# A lower bound from sets of anticommuting Pauli strings: one N–H σ bond and one N–N σ bond of hydrazine with the three bonds at N2 each 16° out of plane

Hydrazine (H₄N₂, SMILES NN, with its heavy atoms numbered from the left), with the three bonds at N2 each 16° out of plane. Bond lengths in Å: N1–N2 1.42; N2–H5 1.02. We keep 4 electrons in 4 atom-centred combinations of RHF/6-31G* orbitals, and freeze the other 14. They are 1 = sp(N1→N2), 2 = sp(N2→N1), 3 = sp(N2→H5), 4 = s(H5). Only the Coulomb integrals (pp|qq) and the larger exchange integrals (pq|pq) are kept, and the mean field of the others is included in h.

H = Σ h_pq E_pq + ½ Σ (pq|rs) (E_pq E_rs − δ_qr E_ps), where E_pq = a†_p↑ a_q↑ + a†_p↓ a_q↓. It is defined by these rounded integrals, in units of 5 millihartree, with h_pq = h_qp and (pq|rs) = (qp|rs) = (rs|pq). Any others are zero.
h11 = −361, h22 = −457, h33 = −471, h44 = −313, h12 = −88, h13 = −15, h14 = −13, h23 = −21, h24 = −7, h34 = −87
(11|11) = 180, (11|22) = 106, (11|33) = 79, (11|44) = 55, (22|22) = 181, (22|33) = 148, (22|44) = 80, (33|33) = 190, (33|44) = 106, (44|44) = 159
(23|23) = 14

Proved bounds are rounded outwards, and the gaps between them come from the printed numbers. Means, estimates and other approximate numbers below are rounded one at a time, so a list of them can miss its exact total in the last digit, and one that shows as zero may just be small. The bounds and gains that are used to compare choices come from unrounded coefficients, so a proof with rounded ones can differ from them. Choices that are combined are tuned again together, so their gains do not simply add.

The aim is to bound the lowest energy E with two up and two down electrons from below, mainly by using which terms of H anticommute.

## Pauli strings

Give each spin orbital a qubit, and write a string as its 4 up qubits, a dot and its 4 down qubits. The Jordan–Wigner mapping turns an occupation into (1 − Z)/2, and a hop a†_p a_q + a†_q a_p into (XZ…ZX + YZ…ZY)/2, running from p to q. With fixed numbers of up and down electrons, exchanging X and Y in a half that has an even number of each, as all of ours do, leaves a string's mean unchanged, and so does exchanging the two halves, in a ground state that is even or odd under reversing all spins. So we may add up the coefficients of such equivalent strings, and later use whichever of them is convenient. Then E is the mean, in that ground state, of
−857.5 + 31 ZIII·IIII + 39.5 IZII·IIII + 50 IIZI·IIII − 7.5 IIIZ·IIII + 53 ZZII·IIII + 39.5 ZIZI·IIII + 27.5 ZIIZ·IIII + 45 ZIII·ZIII + 53 ZIII·IZII + 39.5 ZIII·IIZI + 27.5 ZIII·IIIZ + 67 IZZI·IIII + 40 IZIZ·IIII + 45.25 IZII·IZII + 74 IZII·IIZI + 40 IZII·IIIZ + 53 IIZZ·IIII + 47.5 IIZI·IIZI + 53 IIZI·IIIZ + 39.75 IIIZ·IIIZ − 176 XXII·IIII − 30 XZXI·IIII − 26 XZZX·IIII − 42 IXXI·IIII − 14 IXZX·IIII − 174 IIXX·IIII + 14 IXXI·IXXI

Each string P has P² = 1, so 1 ± P = (1 ± P)²/2 is a square. Bounding every string by itself gives E ≥ −857.5 − 1348.5 = −2206.

## A trial state

H is small enough to diagonalize numerically, so we use the ground state and its energy to choose a short trial state, allowing up to nine configurations and 36 determinants in all. For an upper bound, mix these configurations, where |↑↓20⟩ means a†_1↑ a†_2↓ a†_3↑ a†_3↓ acting on the vacuum, and so on:
φ1 = |↑↓↑↓⟩ − |↑↓↓↑⟩ − |↓↑↑↓⟩ + |↓↑↓↑⟩
φ2 = |↑↓20⟩ − |↓↑20⟩
φ3 = |02↑↓⟩ − |02↓↑⟩
φ4 = |0220⟩
φ5 = |20↑↓⟩ − |20↓↑⟩
φ6 = |2020⟩
φ7 = |↑↓02⟩ − |↓↑02⟩
φ8 = |0202⟩
φ9 = |2002⟩
The determinant |↑↓↑↓⟩ has the energy −361 − 457 − 471 − 313 + 106 + 79 + 55 + 148 + 80 + 106 = −1028. By the Slater–Condon rules, the lower triangle of ⟨φi|H + 1028|φj⟩ is
φ1: −28
φ2: −348, 8
φ3: −352, 0, 118
φ4: 0, −176, −174, 107
φ5: −352, 0, 0, 0, 152
φ6: 0, −176, 0, 0, −174, 50
φ7: −348, 0, 0, 0, 0, 0, 238
φ8: 0, 0, −174, 0, 0, 0, −176, 148
φ9: 0, 0, 0, 0, −174, 0, −176, 0, 239
Take ψ = 46 φ1 + 50 φ2 + 38 φ3 + 38 φ4 + 37 φ5 + 43 φ6 + 29 φ7 + 26 φ8 + 21 φ9. Then ⟨ψ|H + 1028|ψ⟩ = −7542045 and ⟨ψ|ψ⟩ = 25182, so E ≤ −1028 − 7542045/25182 ≤ −1327.50.

## Using the numbers of electrons

A term c P wastes |c| + c ⟨P⟩, which we work out, like the later slacks and sums of squares, from unrounded means. In ψ, the strings with only Z waste about 741.4, because they can't all take their best signs at once, and the others waste 137.1. But the numbers of electrons are fixed, so
M↑ = ZIII·IIII + IZII·IIII + IIZI·IIII + IIIZ·IIII
is zero. So we can add ½ (M B + B M) for any B, which is the product M B without the pairs of strings that anticommute. Each string in B adds its coefficient to all its products with a single Z, so it can reduce several of them at once. We can also subtract a product (1 ± P)(1 ± P′) of commuting strings, which is a square, and wastes little if one factor nearly vanishes in ψ. We let B have a constant, each single Z and each hop with a nonzero (pq|rr), and allow every product in which P and P′ are single Z, or are ZZ that share a Z. We expect good multiples to cancel the strings whose signs are wrong for ψ, and to leave large ones with the right sign, as the next step will need those. To find the multiples, we don't use ψ, but look ahead, and tune them for a high bound together with sets of anticommuting strings of any size, with a small penalty on the products. We keep those multiples throughout, though others may suit single strings or pairs better. With multiples that were tuned numerically, together with anticommuting sets, adding
M↑ (−31 − 18.25 ZIII·IIII − 30.75 IZII·IIII − 35.5 IIZI·IIII − 9.25 IIIZ·IIII − 17.75 IIII·ZIII − 35.25 IIII·IZII − 38.75 IIII·IIZI − 9.75 IIII·IIIZ)
and subtracting
0.5(1 + IZII·IIII)(1 + IIZI·IIII) + 15.25(1 − IIIZ·IIII)(1 − IIII·IIIZ) + 4.5(1 + IIZZ·IIII)(1 + IIZI·IIIZ)
leaves the constant −971.5 and these strings.

| string | coefficient | mean in ψ |
| --- | --- | --- |
| IZII·IIII | 8 | 0.00 |
| IIZI·IIII | 18.5 | −0.22 |
| IIIZ·IIII | −8 | 0.22 |
| ZZII·IIII | 4 | −1.00 |
| ZIZI·IIII | −14.25 | 0.03 |
| ZIII·ZIII | 27.25 | −0.20 |
| ZIII·IIZI | −17 | 0.03 |
| IZZI·IIII | 0.25 | −0.03 |
| IZII·IZII | 10 | −0.20 |
| IZII·IIIZ | −5 | 0.03 |
| IIZZ·IIII | 3.75 | −1.00 |
| IIZI·IIZI | 8.75 | −0.12 |
| IIIZ·IIIZ | 10.25 | −0.12 |
| XXII·IIII | −176 | 0.98 |
| XZXI·IIII | −30 | 0.00 |
| XZZX·IIII | −26 | 0.00 |
| IXXI·IIII | −42 | 0.00 |
| IXZX·IIII | −14 | 0.00 |
| IIXX·IIII | −174 | 0.96 |
| IXXI·IXXI | 14 | 0.00 |

The products waste about 7.2. Now the strings with only Z waste about 110.7 and the others 137.1, and bounding each by itself gives E ≥ −971.5 − 611 = −1582.5.

## Pairs of anticommuting strings

Two strings anticommute when the number of places at which they have different letters, neither of them I, is odd. If all the strings in A = Σ c P anticommute with each other, their cross terms cancel and A² = Σ c². So for any r ≥ √(Σ c²), r + A ≥ (r + A)²/2r ≥ 0, and the whole set costs r in place of Σ |c|. We take r to be that root, rounded up. A small term x that joins a large term z then adds only about x²/2z. So we expect a string whose mean is small to do best with a partner that is large and already has the right sign. A large string can be divided among several sets, and it is best divided in proportion to the sizes of its partners.

Searching numerically through the 70 inequivalent pairs for the best bound, and then dropping any that add little, gives these.

| set | r | slack in ψ |
| --- | --- | --- |
| 8 IZII·IIII − 11.2 XXII·IIII | 13.77 | 2.82 |
| 27.25 ZIII·ZIII − 38.3 XXII·IIII | 47.01 | 4.03 |
| −17 ZIII·IIZI − 23.9 XXII·IIII | 29.33 | 5.53 |
| 10 IZII·IZII − 14.1 XXII·IIII | 17.29 | 1.47 |
| −5 IZII·IIIZ − 7 XXII·IIII | 8.61 | 1.64 |
| −42.1 XXII·IIII − 30 XZXI·IIII | 51.7 | 10.53 |
| −19.7 XXII·IIII − 14 IYZY·IIII | 24.17 | 4.90 |
| −8 IIIZ·IIII − 10.9 IIXX·IIII | 13.53 | 1.34 |
| −14.25 ZIZI·IIII − 19.4 IIXX·IIII | 24.08 | 5.12 |
| 10.25 IIIZ·IIIZ − 14 IIXX·IIII | 17.36 | 2.72 |
| −26 XZZX·IIII − 35.4 IIXX·IIII | 43.93 | 10.00 |
| 18.5 IIZI·IIII − 25.2 IIYY·IIII | 31.27 | 3.08 |
| 8.75 IIZI·IIZI − 11.9 IIYY·IIII | 14.78 | 2.33 |
| −42 IXXI·IIII − 57.2 IIYY·IIII | 70.97 | 16.15 |
| −19.7 XXII·IIII + 14 IYYI·IXXI | 24.17 | 4.90 |

That leaves, outside any set,
4 ZZII·IIII + 0.25 IZZI·IIII + 3.75 IIZZ·IIII
whose sizes add up to 8, with a slack of about 0.24 in ψ.
Hence E ≥ −971.5 − 13.77 − 47.01 − 29.33 − 17.29 − 8.61 − 51.7 − 24.17 − 13.53 − 24.08 − 17.36 − 43.93 − 31.27 − 14.78 − 70.97 − 24.17 − 8 = −1411.47.

## Larger sets

The same square shows that the means of anticommuting strings obey the uncertainty relation Σ ⟨P⟩² ≤ 1. The bound above, with its best shares, would be reached if each string had the mean −c/r of its set, or ±1 outside any set. A larger set can help only if those means break the relation. Repeat the numerical search, with sets of any size. Its result includes ten larger sets. The table has the three with the largest r, and for comparison three random sets, cut to their three largest strings. The last column is what each would add alone to the pairs' bound (computed, not proved).

| source | strings | means that reach the bound | their sum of squares | the same sum in ψ | gain |
| --- | --- | --- | --- | --- | --- |
| the search | ZIII·ZIII, XXII·IIII, XZXI·IIII, XZZX·IIII | −0.58, 0.81, 0.58, 0.59 | 1.69 | 1.00 | 19.4 |
| the search | IIZI·IIII, XZXI·IIII, IXXI·IIII, IIYY·IIII | −0.59, 0.58, 0.59, 0.81 | 1.69 | 0.97 | 19.2 |
| the search | ZIII·IIZI, IIII·XZXI, IIII·IXXI, IIII·IIYY | 0.58, 0.58, 0.59, 0.81 | 1.67 | 0.92 | 15.9 |
| random | ZIII·IIZI, XZXI·IIII, IXXI·IXXI | 0.58, 0.58, −0.58 | 1.01 | 0.00 | 0.0 |
| random | XXII·IIII, IYZY·IIII, IYYI·IXXI | 0.81, 0.58, −0.58 | 1.34 | 0.96 | 4.6 |
| random | XZXI·IIII, IXXI·IIII, IIYY·IIII | 0.58, 0.59, 0.81 | 1.34 | 0.92 | 10.1 |

In full, that search gives these sets.

| set | r | slack in ψ |
| --- | --- | --- |
| 27.25 ZIII·ZIII − 71.8 XXII·IIII − 11 XZXI·IIII − 15.5 XZZX·IIII | 79.12 | 3.38 |
| −14.25 ZIZI·IIII − 35.4 XXII·IIII − 8 IYYI·IIII | 39 | 4.02 |
| 10 IZII·IZII − 26 XXII·IIII − 5.9 IYYI·IIII − 3.1 IYZY·IIII | 28.65 | 1.19 |
| −8 IIIZ·IIII − 4.6 XZZX·IIII − 2.5 IXZX·IIII − 21.5 IIXX·IIII | 23.53 | 1.18 |
| 10.25 IIIZ·IIIZ − 5.9 XZZX·IIII − 3.3 IXZX·IIII − 27.5 IIXX·IIII | 30.12 | 2.54 |
| 18.5 IIZI·IIII − 7.9 XZXI·IIII − 11.7 IXXI·IIII − 52.3 IIYY·IIII | 57.25 | 3.09 |
| 8.75 IIZI·IIZI − 3.8 XZXI·IIII − 5.6 IXXI·IIII − 24.7 IIYY·IIII | 27.07 | 2.35 |
| −17 ZIII·IIZI − 7.3 IIII·XZXI − 10.8 IIII·IXXI − 48 IIII·IIYY | 52.57 | 6.13 |
| 8 IZII·IIII − 26.3 XXII·IIII − 3.1 IYZY·IIII + 8.6 IYYI·IXXI | 28.97 | 3.26 |
| −5 IZII·IIIZ − 16.5 XXII·IIII − 2 IYZY·IIII + 5.4 IYYI·IXXI | 18.18 | 1.92 |

That leaves, outside any set,
4 ZZII·IIII + 0.25 IZZI·IIII + 3.75 IIZZ·IIII
whose sizes add up to 8, with a slack of about 0.24 in ψ.
Hence E ≥ −971.5 − 79.12 − 39 − 28.65 − 23.53 − 30.12 − 57.25 − 27.07 − 52.57 − 28.97 − 18.18 − 8 = −1363.96.

## Result

So −1363.96 ≤ E ≤ −1327.50 is proved for this Hamiltonian. The window is 36.46 wide (about 182 millihartree). Diagonalizing in floating point gives E ≈ −1328.03, which isn't part of the proof.

# The same method for one N–H σ bond and one N–N σ bond of hydrazine with the three bonds at N2 each 32° out of plane

Hydrazine (H₄N₂, SMILES NN, with its heavy atoms numbered from the left), with the three bonds at N2 each 32° out of plane. Bond lengths in Å: N1–N2 1.43; N2–H5 1.02. We keep 4 electrons in 4 atom-centred combinations of RHF/6-31G* orbitals, and freeze the other 14. They are 1 = sp(N1→N2), 2 = sp(N2→N1), 3 = sp(N2→H5), 4 = s(H5). Only the Coulomb integrals (pp|qq) and the larger exchange integrals (pq|pq) are kept, and the mean field of the others is included in h.

H = Σ h_pq E_pq + ½ Σ (pq|rs) (E_pq E_rs − δ_qr E_ps), where E_pq = a†_p↑ a_q↑ + a†_p↓ a_q↓. It is defined by these rounded integrals, in units of 5 millihartree, with h_pq = h_qp and (pq|rs) = (qp|rs) = (rs|pq). Any others are zero.
h11 = −371, h22 = −457, h33 = −467, h44 = −323, h12 = −87, h13 = −19, h14 = −13, h23 = −16, h24 = −16, h34 = −83
(11|11) = 180, (11|22) = 104, (11|33) = 81, (11|44) = 61, (22|22) = 178, (22|33) = 149, (22|44) = 82, (33|33) = 185, (33|44) = 105, (44|44) = 161
(23|23) = 14

The aim is to bound the lowest energy E with two up and two down electrons from below, mainly by using which terms of H anticommute.

## Pauli strings

Give each spin orbital a qubit, and write a string as its 4 up qubits, a dot and its 4 down qubits. With fixed numbers of up and down electrons, exchanging X and Y in a half that has an even number of each, as all of ours do, leaves a string's mean unchanged, and so does exchanging the two halves, in a ground state that is even or odd under reversing all spins. So we may add up the coefficients of such equivalent strings, and later use whichever of them is convenient. Then E is the mean, in that ground state, of
−867 + 35 ZIII·IIII + 40 IZII·IIII + 46.5 IIZI·IIII − 5.5 IIIZ·IIII + 52 ZZII·IIII + 40.5 ZIZI·IIII + 30.5 ZIIZ·IIII + 45 ZIII·ZIII + 52 ZIII·IZII + 40.5 ZIII·IIZI + 30.5 ZIII·IIIZ + 67.5 IZZI·IIII + 41 IZIZ·IIII + 44.5 IZII·IZII + 74.5 IZII·IIZI + 41 IZII·IIIZ + 52.5 IIZZ·IIII + 46.25 IIZI·IIZI + 52.5 IIZI·IIIZ + 40.25 IIIZ·IIIZ − 174 XXII·IIII − 38 XZXI·IIII − 26 XZZX·IIII − 32 IXXI·IIII − 32 IXZX·IIII − 166 IIXX·IIII + 14 IXXI·IXXI

Bounding every string by itself gives E ≥ −867 − 1360 = −2227.

## A trial state

H is small enough to diagonalize numerically, so we use the ground state and its energy to choose a short trial state, allowing up to nine configurations and 36 determinants in all. For an upper bound, mix these configurations, where |↑↓20⟩ means a†_1↑ a†_2↓ a†_3↑ a†_3↓ acting on the vacuum, and so on:
φ1 = |↑↓↑↓⟩ − |↑↓↓↑⟩ − |↓↑↑↓⟩ + |↓↑↓↑⟩
φ2 = |↑↓20⟩ − |↓↑20⟩
φ3 = |02↑↓⟩ − |02↓↑⟩
φ4 = |0220⟩
φ5 = |20↑↓⟩ − |20↓↑⟩
φ6 = |2020⟩
φ7 = |↑↓02⟩ − |↓↑02⟩
φ8 = |0202⟩
φ9 = |2002⟩
The determinant |↑↓↑↓⟩ has the energy −371 − 457 − 467 − 323 + 104 + 81 + 61 + 149 + 82 + 105 = −1036. By the Slater–Condon rules, the lower triangle of ⟨φi|H + 1036|φj⟩ is
φ1: −28
φ2: −332, 18
φ3: −348, 0, 126
φ4: 0, −174, −166, 119
φ5: −348, 0, 0, 0, 146
φ6: 0, −174, 0, 0, −166, 49
φ7: −332, 0, 0, 0, 0, 0, 226
φ8: 0, 0, −166, 0, 0, 0, −174, 143
φ9: 0, 0, 0, 0, −166, 0, −174, 0, 233
Take ψ = 19 φ1 + 20 φ2 + 15 φ3 + 15 φ4 + 15 φ5 + 18 φ6 + 12 φ7 + 11 φ8 + 9 φ9. Then ⟨ψ|H + 1036|ψ⟩ = −1207909 and ⟨ψ|ψ⟩ = 4183, so E ≤ −1036 − 1207909/4183 ≤ −1324.76.

## Using the numbers of electrons

A term c P wastes |c| + c ⟨P⟩, which we work out, like the later slacks and sums of squares, from unrounded means. In ψ, the strings with only Z waste about 749.6, because they can't all take their best signs at once, and the others waste 152.7. But the numbers of electrons are fixed, so
M↑ = ZIII·IIII + IZII·IIII + IIZI·IIII + IIIZ·IIII
is zero. So we can add ½ (M B + B M) for any B, which is the product M B without the pairs of strings that anticommute. With multiples that were tuned numerically, together with anticommuting sets, adding
M↑ (−35 − 9.25 ZIII·IIII − 27.75 IZII·IIII − 31.25 IIZI·IIII − 13.25 IIIZ·IIII − 12.25 IIII·ZIII − 40 IIII·IZII − 34.5 IIII·IIZI − 18.25 IIII·IIIZ)
and subtracting
14.5(1 − IIIZ·IIII)(1 − IIII·IIIZ)
leaves the constant −963 and these strings.

| string | coefficient | mean in ψ |
| --- | --- | --- |
| IZII·IIII | 5 | 0.01 |
| IIZI·IIII | 11.5 | −0.21 |
| IIIZ·IIII | −11.5 | 0.21 |
| ZZII·IIII | 15 | −1.00 |
| ZIIZ·IIII | 8 | −0.03 |
| ZIII·ZIII | 32.75 | −0.21 |
| ZIII·IZII | −0.25 | 0.21 |
| ZIII·IIZI | −6.25 | 0.03 |
| IZZI·IIII | 8.5 | −0.03 |
| IZII·IZII | 4.5 | −0.21 |
| IZII·IIIZ | −17.25 | 0.03 |
| IIZZ·IIII | 8 | −1.00 |
| IIZI·IIZI | 11.75 | −0.12 |
| IIZI·IIIZ | −0.25 | 0.12 |
| IIIZ·IIIZ | 7.5 | −0.12 |
| XXII·IIII | −174 | 0.98 |
| XZXI·IIII | −38 | 0.00 |
| XZZX·IIII | −26 | 0.00 |
| IXXI·IIII | −32 | 0.00 |
| IXZX·IIII | −32 | 0.00 |
| IIXX·IIII | −166 | 0.96 |
| IXXI·IXXI | 14 | 0.00 |

The product wastes about 6.8. Now the strings with only Z waste about 108.8 and the others 152.7, and bounding each by itself gives E ≥ −963 − 630 = −1593.

## Pairs of anticommuting strings

Searching numerically through the 81 inequivalent pairs for the best bound, and then dropping any that add little, gives these.

| set | r | slack in ψ |
| --- | --- | --- |
| 5 IZII·IIII − 7.5 XXII·IIII | 9.02 | 1.78 |
| 32.75 ZIII·ZIII − 49.3 XXII·IIII | 59.19 | 4.21 |
| −6.25 ZIII·IIZI − 9.4 XXII·IIII | 11.29 | 1.91 |
| 8.5 IZZI·IIII − 12.8 XXII·IIII | 15.37 | 2.60 |
| −17.25 IZII·IIIZ − 25.9 XXII·IIII | 31.12 | 5.28 |
| 15 ZZII·IIII − 11.6 XZZX·IIII | 18.97 | 3.97 |
| 8 IIZZ·IIII − 6.2 XZZX·IIII | 10.13 | 2.13 |
| −48.1 XXII·IIII − 32 IYYI·IIII | 57.78 | 10.86 |
| −11.5 IIIZ·IIII − 14.9 IIXX·IIII | 18.83 | 2.14 |
| 7.5 IIIZ·IIIZ − 9.7 IIXX·IIII | 12.27 | 2.04 |
| −8.2 XZZX·IIII − 10.6 IIXX·IIII | 13.41 | 3.22 |
| −32 IXZX·IIII − 41.4 IIXX·IIII | 52.33 | 12.52 |
| 11.5 IIZI·IIII − 14.9 IIYY·IIII | 18.83 | 2.14 |
| 8 ZIIZ·IIII − 10.3 IIYY·IIII | 13.05 | 2.88 |
| 11.75 IIZI·IIZI − 15.2 IIYY·IIII | 19.22 | 3.19 |
| −38 XZXI·IIII − 49 IIYY·IIII | 62.01 | 14.90 |
| −21 XXII·IIII + 14 IYYI·IXXI | 25.24 | 4.76 |

That leaves, outside any set,
−0.25 ZIII·IZII + 4.5 IZII·IZII − 0.25 IIZI·IIIZ
whose sizes add up to 5, with a slack of about 3.97 in ψ.
Hence E ≥ −963 − 9.02 − 59.19 − 11.29 − 15.37 − 31.12 − 18.97 − 10.13 − 57.78 − 18.83 − 12.27 − 13.41 − 52.33 − 18.83 − 13.05 − 19.22 − 62.01 − 25.24 − 5 = −1416.06.

## Larger sets

Repeat the numerical search, with sets of any size. Its result includes eleven larger sets. The table has the three with the largest r, and for comparison four random sets, cut to their three largest strings. The last column is what each would add alone to the pairs' bound (computed, not proved).

| source | strings | means that reach the bound | their sum of squares | the same sum in ψ | gain |
| --- | --- | --- | --- | --- | --- |
| the search | ZIII·ZIII, XXII·IIII, XZXI·IIII, XZZX·IIII | −0.55, 0.83, 0.61, 0.61 | 1.75 | 1.00 | 17.5 |
| the search | IZII·IIIZ, XXII·IIII, IYYI·IIII, IYZY·IIII | 0.55, 0.83, 0.55, 0.61 | 1.68 | 0.95 | 18.6 |
| the search | IIZI·IIZI, XZXI·IIII, IXXI·IIII, IIYY·IIII | −0.61, 0.61, 0.55, 0.79 | 1.68 | 0.94 | 15.1 |
| random | ZZII·IIII, XZXI·IIII, IXXI·IIII | −0.79, 0.61, 0.55 | 1.31 | 1.00 | 3.1 |
| random | ZZII·IIII, XZZX·IIII, IXZX·IIII | −0.79, 0.61, 0.61 | 1.37 | 1.00 | 3.8 |
| random | ZZII·IIII, IXXI·IIII, IXZX·IIII | −0.79, 0.55, 0.61 | 1.31 | 1.00 | 3.1 |
| random | XXII·IIII, IYYI·IIII, IYZY·IIII | 0.83, 0.55, 0.61 | 1.37 | 0.95 | 10.5 |

In full, that search gives these sets.

| set | r | slack in ψ |
| --- | --- | --- |
| 32.75 ZIII·ZIII − 74.2 XXII·IIII − 15.8 XZXI·IIII − 14.9 XZZX·IIII | 83.97 | 4.70 |
| 8 ZIIZ·IIII − 16.4 XXII·IIII − 3.4 IYZY·IIII | 18.57 | 2.31 |
| 8.5 IZZI·IIII − 17.4 XXII·IIII − 3.6 IYZY·IIII | 19.7 | 2.45 |
| 4.5 IZII·IZII − 11.1 XXII·IIII − 3 IYYI·IIII − 2.3 IYZY·IIII | 12.56 | 0.79 |
| −17.25 IZII·IIIZ − 42.6 XXII·IIII − 11.7 IYYI·IIII − 8.8 IYZY·IIII | 48.24 | 6.12 |
| −11.5 IIIZ·IIII − 6.7 XZZX·IIII − 6.9 IXZX·IIII − 35 IIXX·IIII | 38.08 | 2.07 |
| 7.5 IIIZ·IIIZ − 4.4 XZZX·IIII − 4.5 IXZX·IIII − 22.8 IIXX·IIII | 24.82 | 1.99 |
| 11.75 IIZI·IIZI − 8.9 XZXI·IIII − 11.3 IXXI·IIII − 43.4 IIYY·IIII | 47.21 | 4.06 |
| −6.25 ZIII·IIZI − 4.7 IIII·XZXI − 6 IIII·IXXI − 23.1 IIII·IIYY | 25.12 | 2.70 |
| 11.5 IIZI·IIII − 8.6 XZXI·IIII − 41.7 IIYY·IIII + 10.7 IXXI·IXXI | 45.39 | 2.93 |
| 5 IZII·IIII − 12.3 XXII·IIII − 2.5 IYZY·IIII + 3.3 IYYI·IXXI | 13.91 | 1.98 |

That leaves, outside any set,
15 ZZII·IIII − 0.25 ZIII·IZII + 8 IIZZ·IIII − 0.25 IIZI·IIIZ
whose sizes add up to 23.5, with a slack of about 0.42 in ψ.
Hence E ≥ −963 − 83.97 − 18.57 − 19.7 − 12.56 − 48.24 − 38.08 − 24.82 − 47.21 − 25.12 − 45.39 − 13.91 − 23.5 = −1364.07.

## Result

So −1364.07 ≤ E ≤ −1324.76 is proved for this Hamiltonian. The window is 39.31 wide (about 197 millihartree). Diagonalizing in floating point gives E ≈ −1325.22, which isn't part of the proof.

# The same method for one N–H σ bond and one N–N σ bond of hydrazine with the three bonds at N2 each 40° out of plane

Hydrazine (H₄N₂, SMILES NN, with its heavy atoms numbered from the left), with the three bonds at N2 each 40° out of plane. Bond lengths in Å: N1–N2 1.43; N2–H5 1.02. We keep 4 electrons in 4 atom-centred combinations of RHF/6-31G* orbitals, and freeze the other 14. They are 1 = sp(N1→N2), 2 = sp(N2→N1), 3 = sp(N2→H5), 4 = s(H5). Only the Coulomb integrals (pp|qq) and the larger exchange integrals (pq|pq) are kept, and the mean field of the others is included in h.

H = Σ h_pq E_pq + ½ Σ (pq|rs) (E_pq E_rs − δ_qr E_ps), where E_pq = a†_p↑ a_q↑ + a†_p↓ a_q↓. It is defined by these rounded integrals, in units of 5 millihartree, with h_pq = h_qp and (pq|rs) = (qp|rs) = (rs|pq). Any others are zero.
h11 = −378, h22 = −457, h33 = −463, h44 = −329, h12 = −86, h13 = −21, h14 = −15, h23 = −15, h24 = −21, h34 = −81
(11|11) = 180, (11|22) = 103, (11|33) = 82, (11|44) = 67, (22|22) = 176, (22|33) = 149, (22|44) = 84, (33|33) = 181, (33|44) = 103, (44|44) = 164
(23|23) = 14

The aim is to bound the lowest energy E with two up and two down electrons from below, mainly by using which terms of H anticommute.

## Pauli strings

Give each spin orbital a qubit, and write a string as its 4 up qubits, a dot and its 4 down qubits. With fixed numbers of up and down electrons, exchanging X and Y in a half that has an even number of each, as all of ours do, leaves a string's mean unchanged, and so does exchanging the two halves, in a ground state that is even or odd under reversing all spins. So we may add up the coefficients of such equivalent strings, and later use whichever of them is convenient. Then E is the mean, in that ground state, of
−870.75 + 36 ZIII·IIII + 40 IZII·IIII + 45.5 IIZI·IIII − 7 IIIZ·IIII + 51.5 ZZII·IIII + 41 ZIZI·IIII + 33.5 ZIIZ·IIII + 45 ZIII·ZIII + 51.5 ZIII·IZII + 41 ZIII·IIZI + 33.5 ZIII·IIIZ + 67.5 IZZI·IIII + 42 IZIZ·IIII + 44 IZII·IZII + 74.5 IZII·IIZI + 42 IZII·IIIZ + 51.5 IIZZ·IIII + 45.25 IIZI·IIZI + 51.5 IIZI·IIIZ + 41 IIIZ·IIIZ − 172 XXII·IIII − 42 XZXI·IIII − 30 XZZX·IIII − 30 IXXI·IIII − 42 IXZX·IIII − 162 IIXX·IIII + 14 IXXI·IXXI

Bounding every string by itself gives E ≥ −870.75 − 1376.75 = −2247.5.

## A trial state

H is small enough to diagonalize numerically, so we use the ground state and its energy to choose a short trial state, allowing up to nine configurations and 36 determinants in all. For an upper bound, mix these configurations, where |↑↓20⟩ means a†_1↑ a†_2↓ a†_3↑ a†_3↓ acting on the vacuum, and so on:
φ1 = |↑↓↑↓⟩ − |↑↓↓↑⟩ − |↓↑↑↓⟩ + |↓↑↓↑⟩
φ2 = |↑↓20⟩ − |↓↑20⟩
φ3 = |02↑↓⟩ − |02↓↑⟩
φ4 = |0220⟩
φ5 = |20↑↓⟩ − |20↓↑⟩
φ6 = |2020⟩
φ7 = |↑↓02⟩ − |↓↑02⟩
φ8 = |0202⟩
φ9 = |2002⟩
The determinant |↑↓↑↓⟩ has the energy −378 − 457 − 463 − 329 + 103 + 82 + 67 + 149 + 84 + 103 = −1039. By the Slater–Condon rules, the lower triangle of ⟨φi|H + 1039|φj⟩ is
φ1: −28
φ2: −324, 20
φ3: −344, 0, 128
φ4: 0, −172, −162, 124
φ5: −344, 0, 0, 0, 144
φ6: 0, −172, 0, 0, −162, 46
φ7: −324, 0, 0, 0, 0, 0, 230
φ8: 0, 0, −162, 0, 0, 0, −172, 143
φ9: 0, 0, 0, 0, −162, 0, −172, 0, 237
Take ψ = 47 φ1 + 50 φ2 + 38 φ3 + 36 φ4 + 38 φ5 + 45 φ6 + 30 φ7 + 26 φ8 + 22 φ9. Then ⟨ψ|H + 1039|ψ⟩ = −7317678 and ⟨ψ|ψ⟩ = 25893, so E ≤ −1039 − 7317678/25893 ≤ −1321.61.

## Using the numbers of electrons

A term c P wastes |c| + c ⟨P⟩, which we work out, like the later slacks and sums of squares, from unrounded means. In ψ, the strings with only Z waste about 757.2, because they can't all take their best signs at once, and the others waste 168.7. But the numbers of electrons are fixed, so
M↑ = ZIII·IIII + IZII·IIII + IIZI·IIII + IIIZ·IIII
is zero. So we can add ½ (M B + B M) for any B, which is the product M B without the pairs of strings that anticommute. With multiples that were tuned numerically, together with anticommuting sets, adding
M↑ (−36 − 12 ZIII·IIII − 29.5 IZII·IIII − 29 IIZI·IIII − 12.5 IIIZ·IIII − 13 IIII·ZIII − 40 IIII·IZII − 34 IIII·IIZI − 19.5 IIII·IIIZ)
and subtracting
13.75(1 − IIIZ·IIII)(1 − IIII·IIIZ) + 0.25(1 + ZIIZ·IIII)(1 + ZIII·ZIII) + 0.75(1 + ZIIZ·IIII)(1 + ZIII·IIIZ) + 0.25(1 + IZZI·IIII)(1 + IZII·IZII) + 0.25(1 + IZZI·IIII)(1 + IZII·IIZI)
leaves the constant −969 and these strings.

| string | coefficient | mean in ψ |
| --- | --- | --- |
| IZII·IIII | 4 | 0.02 |
| IIZI·IIII | 9.5 | −0.21 |
| IIIZ·IIII | −15.5 | 0.21 |
| ZZII·IIII | 10 | −1.00 |
| ZIIZ·IIII | 8 | −0.04 |
| ZIII·ZIII | 31.75 | −0.21 |
| ZIII·IZII | −1.5 | 0.21 |
| ZIII·IIZI | −6 | 0.04 |
| IZZI·IIII | 8.5 | −0.04 |
| IZII·IZII | 3.75 | −0.21 |
| IZII·IIIZ | −17.5 | 0.04 |
| IIZZ·IIII | 10 | −1.00 |
| IIZI·IIZI | 11 | −0.13 |
| IIZI·IIIZ | −2 | 0.13 |
| IIIZ·IIIZ | 7 | −0.13 |
| XXII·IIII | −172 | 0.98 |
| XZXI·IIII | −42 | 0.00 |
| XZZX·IIII | −30 | 0.00 |
| IXXI·IIII | −30 | 0.00 |
| IXZX·IIII | −42 | 0.00 |
| IIXX·IIII | −162 | 0.96 |
| IXXI·IXXI | 14 | 0.00 |

The products waste about 7.4. Now the strings with only Z waste about 109.2 and the others 168.7, and bounding each by itself gives E ≥ −969 − 638 = −1607.

## Pairs of anticommuting strings

Searching numerically through the 81 inequivalent pairs for the best bound, and then dropping any that add little, gives these.

| set | r | slack in ψ |
| --- | --- | --- |
| 4 IZII·IIII − 5.1 XXII·IIII | 6.49 | 1.60 |
| 31.75 ZIII·ZIII − 40.5 XXII·IIII | 51.47 | 5.35 |
| −6 ZIII·IIZI − 7.7 XXII·IIII | 9.77 | 2.04 |
| 8.5 IZZI·IIII − 10.9 XXII·IIII | 13.83 | 2.89 |
| −17.5 IZII·IIIZ − 22.4 XXII·IIII | 28.43 | 5.95 |
| 10 ZZII·IIII − 7.8 XZZX·IIII | 12.69 | 2.69 |
| 10 IIZZ·IIII − 7.8 XZZX·IIII | 12.69 | 2.69 |
| −38.4 XXII·IIII − 30 IYYI·IIII | 48.73 | 11.26 |
| −29.1 XXII·IIII − 22.7 IYZY·IIII | 36.91 | 8.51 |
| −15.5 IIIZ·IIII − 19.8 IIXX·IIII | 25.15 | 2.94 |
| 7 IIIZ·IIIZ − 9 IIXX·IIII | 11.41 | 1.87 |
| −14.4 XZZX·IIII − 18.4 IIXX·IIII | 23.37 | 5.72 |
| −19.3 IXZX·IIII − 24.7 IIXX·IIII | 31.35 | 7.65 |
| 9.5 IIZI·IIII − 12.2 IIYY·IIII | 15.47 | 1.80 |
| 8 ZIIZ·IIII − 10.2 IIYY·IIII | 12.97 | 2.90 |
| 11 IIZI·IIZI − 14.1 IIYY·IIII | 17.89 | 2.95 |
| −42 XZXI·IIII − 53.6 IIYY·IIII | 68.1 | 16.67 |
| −17.9 XXII·IIII + 14 IYYI·IXXI | 22.73 | 5.26 |

That leaves, outside any set,
−1.5 ZIII·IZII + 3.75 IZII·IZII − 2 IIZI·IIIZ
whose sizes add up to 7.25, with a slack of about 5.90 in ψ.
Hence E ≥ −969 − 6.49 − 51.47 − 9.77 − 13.83 − 28.43 − 12.69 − 12.69 − 48.73 − 36.91 − 25.15 − 11.41 − 23.37 − 31.35 − 15.47 − 12.97 − 17.89 − 68.1 − 22.73 − 7.25 = −1425.7.

## Larger sets

Repeat the numerical search, with sets of any size. Its result includes 13 larger sets. The table has the three with the largest r, and for comparison four random sets, cut to their three largest strings. The last column is what each would add alone to the pairs' bound (computed, not proved).

| source | strings | means that reach the bound | their sum of squares | the same sum in ψ | gain |
| --- | --- | --- | --- | --- | --- |
| the search | ZIII·ZIII, XXII·IIII, XZXI·IIII, XZZX·IIII | −0.62, 0.79, 0.62, 0.62 | 1.76 | 1.00 | 21.2 |
| the search | IZII·IIIZ, XXII·IIII, IYYI·IIII, IYZY·IIII | 0.62, 0.79, 0.62, 0.62 | 1.76 | 0.95 | 20.7 |
| the search | IIIZ·IIII, XZZX·IIII, IXZX·IIII, IIXX·IIII | 0.62, 0.62, 0.62, 0.79 | 1.76 | 0.96 | 16.7 |
| random | ZZII·IIII, XZXI·IIII, IXXI·IXXI | −0.79, 0.62, −0.62 | 1.38 | 1.00 | 2.8 |
| random | ZZII·IIII, IXXI·IIII, IXZX·IIII | −0.79, 0.62, 0.62 | 1.38 | 1.00 | 2.8 |
| random | ZZII·IIII, IXZX·IIII, IXXI·IXXI | −0.79, 0.62, −0.62 | 1.38 | 1.00 | 2.8 |
| random | XXII·IIII, IYYI·IIII, IYZY·IIII | 0.79, 0.62, 0.62 | 1.38 | 0.95 | 12.0 |

In full, that search gives these sets.

| set | r | slack in ψ |
| --- | --- | --- |
| 31.75 ZIII·ZIII − 90.3 XXII·IIII − 20.9 XZXI·IIII − 18.4 XZZX·IIII | 99.69 | 4.97 |
| 3.75 IZII·IZII − 12.2 XXII·IIII − 3.2 IYYI·IIII − 2.9 IYZY·IIII | 13.48 | 0.80 |
| −17.5 IZII·IIIZ − 56.9 XXII·IIII − 14.8 IYYI·IIII − 13.6 IYZY·IIII | 62.84 | 6.69 |
| 8 ZIIZ·IIII − 4.3 IXZX·IIII − 17.6 IIXX·IIII | 19.81 | 2.64 |
| −15.5 IIIZ·IIII − 8 XZZX·IIII − 9.4 IXZX·IIII − 38.4 IIXX·IIII | 43.22 | 3.17 |
| 7 IIIZ·IIIZ − 3.6 XZZX·IIII − 4.2 IXZX·IIII − 17.3 IIXX·IIII | 19.47 | 1.97 |
| 8.5 IZZI·IIII − 4.4 XZXI·IIII − 18.5 IIYY·IIII | 20.83 | 2.78 |
| 11 IIZI·IIZI − 7 XZXI·IIII − 7.8 IXXI·IIII − 29.4 IIYY·IIII | 33.1 | 3.48 |
| −6 ZIII·IIZI − 3.8 IIII·XZXI − 4.2 IIII·IXXI − 16 IIII·IIYY | 18.01 | 2.44 |
| 10 ZZII·IIII − 2.3 IXZX·IIII + 2.3 IXXI·IXXI | 10.52 | 0.52 |
| 10 IIZZ·IIII − 2.3 IXZX·IIII + 2.3 IXXI·IXXI | 10.52 | 0.52 |
| 9.5 IIZI·IIII − 5.9 XZXI·IIII − 24.8 IIYY·IIII + 6.3 IXXI·IXXI | 27.93 | 2.17 |
| 4 IZII·IIII − 12.6 XXII·IIII − 3 IYZY·IIII + 3.1 IYYI·IXXI | 13.91 | 1.70 |

That leaves, outside any set,
−1.5 ZIII·IZII − 2 IIZI·IIIZ
whose sizes add up to 3.5, with a slack of about 2.93 in ψ.
Hence E ≥ −969 − 99.69 − 13.48 − 62.84 − 19.81 − 43.22 − 19.47 − 20.83 − 33.1 − 18.01 − 10.52 − 10.52 − 27.93 − 13.91 − 3.5 = −1365.83.

## Result

So −1365.83 ≤ E ≤ −1321.61 is proved for this Hamiltonian. The window is 44.22 wide (about 221 millihartree). Diagonalizing in floating point gives E ≈ −1322.22, which isn't part of the proof.